Relaxation rate of a birth–death process with division

A count n = 0, 1, 2, … rises by one at rate b(n) = 16 + n (inflow + division) and falls by one at rate d(n) = n(n − 1) + 2 min(n, 5) (pairwise competition + service). Bound the generator's gap Δ, with no cut-off on n.

Bounds are rounded outwards (lower ones down, upper ones up), and the constant B in Hardy's inequality is rounded up. Percentages come from the printed bounds.

For any observable f, the differences f(n+1) − f(n) decay under a tridiagonal matrix whose row n is −d(n), a(n) = b(n) + d(n+1), −b(n+1). Constants drop out, so its lowest level is Δ. A positive trial vector with successive ratios v(n) gives Chen's Barta-type bound Δ ≥ inf κ(n), κ = a(n) − d(n)/v(n−1) − b(n+1)v(n).
With v = 1, κ = 2n − 1 for n ≥ 5, and runs 1, 3, 5, 7, 9, 9, …. Its least value is at n = 0, so Δ ≥ 1.

From π(n+1)/π(n) = b(n)/d(n+1), the equilibrium π runs 0.0073, 0.058, 0.164, 0.247, 0.234, 0.156, 0.082, 0.035, 0.012, 0.0035, …, with median 4. Hardy's inequality gives Δ ≥ 1/(4B), where B is the largest product of a tail's probability and the resistance Σ1/(πb) between it and the median. From the unrounded π, the largest on each side are 0.230 × 0.551 for n ≤ 2 and 0.133 × 0.518 for n ≥ 6. So Δ ≥ 1/(4 × 0.127) ≥ 1.96.

To force κ ≥ x, take p(n) = b(n+1)v(n) from the pivots p(n) = a(n) − x − b(n)d(n)/p(n−1):
n | b | d | a | p at x = 7.1, rounded down | at 7.2, up
0 | 16 | 0 | 18 | 10.9 | 10.8
1 | 17 | 2 | 23 | 12.78 | 12.66
2 | 18 | 6 | 30 | 14.44 | 14.27
3 | 19 | 12 | 39 | 16.11 | 15.83
4 | 20 | 20 | 50 | 18.07 | 17.54
5 | 21 | 30 | 61 | 19.03 | 17.89
6 | 22 | 40 | 74 | 20.65 | 17.62
7 | 23 | 52 | 89 | 23.98 | 13.93
8 | 24 | 66 | 106 | 32.84 | −14.91
9 | 25 | 82 | 125 | – | –
As p(8) ≥ b(9), continue with v = 1. Then κ(9 + j) − 7.1 ≥ 2j + 9.9 ≥ 0, so Δ ≥ 7.1. The pivot −14.91 shows that a finite block has a level at or below 7.2, so Δ ≤ 7.2.

The same two tests, with x optimized:
pivots kept | tail v | Δ ≥ | Δ ≤ | width over the best upper bound | seconds
2 | 1 | 2.76 | 14.2 | 160% | 0.02
4 | 1 | 5.60 | 9.94 | 61% | 0.02
6 | 1 | 6.81 | 7.95 | 16% | 0.02
7 | 1 | 7.01 | 7.49 | 6.7% | 0.02
9 | 1 | 7.1312 | 7.180 | 0.68% | 0.02
11 | 1 | 7.14036 | 7.1429 | 0.036% | 0.03
13 | 1 | 7.14075 | 7.14083 | 0.0011% | 0.03

So 7.14075 ≤ Δ ≤ 7.14083, a width of 0.0011% of the upper bound. Hardy reaches 27% of that bound, and v = 1 reaches 14%. The test function n has ⟨b⟩/Var n ≈ 19.7/2.59, about 1.07 times that bound (uncertified).